Free energy of a spin-1 Heisenberg cluster of five sites

Quantum spins a, b, c, d, e of size 1 have H = ΣJ S·S′ = a·c + a·d + a·e + b·c + b·d + b·e + c·e. With ħ and Boltzmann's constant 1, bound F = −T ln Z at T = 2.

Bounds are rounded outwards (lower ones down, upper ones up), and the gaps between them come from the printed numbers.

There are 3⁵ = 243 states. With X = S(S + 1) = 2, the means mₙ of Hⁿ over them are m₁ = 0, m₂ = ΣJ²XX′/3 = (7×2²)/3 = 28/3 and, with two triangles, ace and bce, m₃ = (2/3)ΣΠ(JX) − ΣJ³XX′/6 = (2/3)(2×8) − 28/6 = 6. Exact integer traces give the next ones as 2264/9, 9970/27, 257152/27, 538202/27.

Adding angular momenta, (a·c + a·e + c·e) ≥ −3, d·(a + b) ≥ −3 and b·(c + e) ≥ −3, so H ≥ −9. Parallel spins give the ceiling 7.

Z/243 is the mean over the spectrum of φ(x) = exp(−(1/2)x), whose derivatives alternate in sign. A Gauss, Radau or Lobatto rule replaces the spectrum by a few weighted nodes with the same first K moments. It fixes none, one or both of those two ends as nodes, and the others are the roots of an orthogonal polynomial. By Hermite's remainder it overestimates Z if it has a node at −9, and otherwise underestimates it.
K = 2: Radau gives (28/271) φ(−9) + (243/271) φ(28/27) ≈ 9.3007 + 0.5339, so F ≥ −15.558.
   Radau gives (21/25) φ(−4/3) + (4/25) φ(7) ≈ 1.636 + 0.005, so F ≤ −11.976.
K = 3: Lobatto gives 0.044758 φ(−9) + 0.8424 φ(−74/161) + 0.11286 φ(7) ≈ 4.029 + 1.060 + 0.003, so F ≥ −14.242.
   Gauss, from the roots of 42x² − 27x − 392, gives 0.55232 φ(−2.7505) + 0.4477 φ(3.393) ≈ 2.185 + 0.082, so F ≤ −12.623.
K = 4: Radau, from the roots of 9759x² − 25785x − 70850, gives 0.02126 φ(−9) + 0.6729 φ(−1.680) + 0.3058 φ(4.322) ≈ 1.914 + 1.559 + 0.035, so F ≥ −13.497.
   Radau, from the roots of 4431x² + 12327x − 21122, gives 0.31167 φ(−3.980) + 0.61665 φ(1.198) + 0.071679 φ(7) ≈ 2.280 + 0.339 + 0.002, so F ≤ −12.913.
K = 5: Lobatto, from the roots of 340269x² + 375197x − 1884662, gives 0.009795 φ(−9) + 0.42936 φ(−2.9685) + 0.4992 φ(1.866) + 0.06160 φ(7) ≈ 0.8817 + 1.8942 + 0.1964 + 0.0019, so F ≥ −13.167.
   Gauss, from the roots of x³ − 0.94369x² − 26.346x + 2.8078, gives 0.19853 φ(−4.7398) + 0.64503 φ(0.10622) + 0.1564 φ(5.577) ≈ 2.1235 + 0.6117 + 0.0096, so F ≤ −13.005.
K = 6: Radau, from the roots of x³ − 3.13137x² − 20.5655x + 18.6902, gives 0.005824 φ(−9) + 0.30309 φ(−3.7286) + 0.5741 φ(0.8315) + 0.1170 φ(6.028) ≈ 0.524 + 1.955 + 0.379 + 0.006, so F ≥ −13.091.
   Radau, from the roots of x³ + 3.935x² − 12.77x − 20.45, gives 0.1067 φ(−5.569) + 0.5307 φ(−1.266) + 0.3103 φ(2.900) + 0.05230 φ(7) ≈ 1.728 + 0.999 + 0.073 + 0.002, so F ≤ −13.046.

Twenty traces took 0.02 s. Gaps are relative to −T ln 243 − F, which is 2.07 at the last row's midpoint, and K = 11 is skipped.
K | F ≥ | F ≤ | gap
6 | −13.091 | −13.046 | 2.2%
7 | −13.0619 | −13.0535 | 0.41%
8 | −13.0581 | −13.0562 | 0.092%
9 | −13.05675 | −13.05649 | 0.013%
10 | −13.056625 | −13.056580 | 0.0022%
12 | −13.05658863 | −13.05658795 | 3.3×10⁻⁵%
For the lower bound at K = 6, the bond-by-bond floor −14 gives −13.184, and the floor −7.01 from a certified diagonalization gives −13.068.

The susceptibility has χT = tr M²e^(−H/T)/Z, with M = ΣSᶻ. The same rules bound that trace, on the spectrum weighted by M², and it is divided by the opposite bound on Z. The mean of M² over all states is ΣX/3 = 10/3, that of M²H is (2/9)ΣJXX′ = 56/9, and higher powers of H give 1172/27, 1780/9, 116500/81, 224188/27. With K = 12:
T | F ≥ | F ≤ | χT ≥ | χT ≤
8 | −44.512 | −44.511 | 2.648 | 2.649
4 | −23.075 | −23.074 | 2.127 | 2.128
2 | −13.057 | −13.056 | 1.435 | 1.436
1 | −9.039 | −9.037 | 0.819 | 0.822
1/2 | −7.83 | −7.76 | 0.47 | 0.75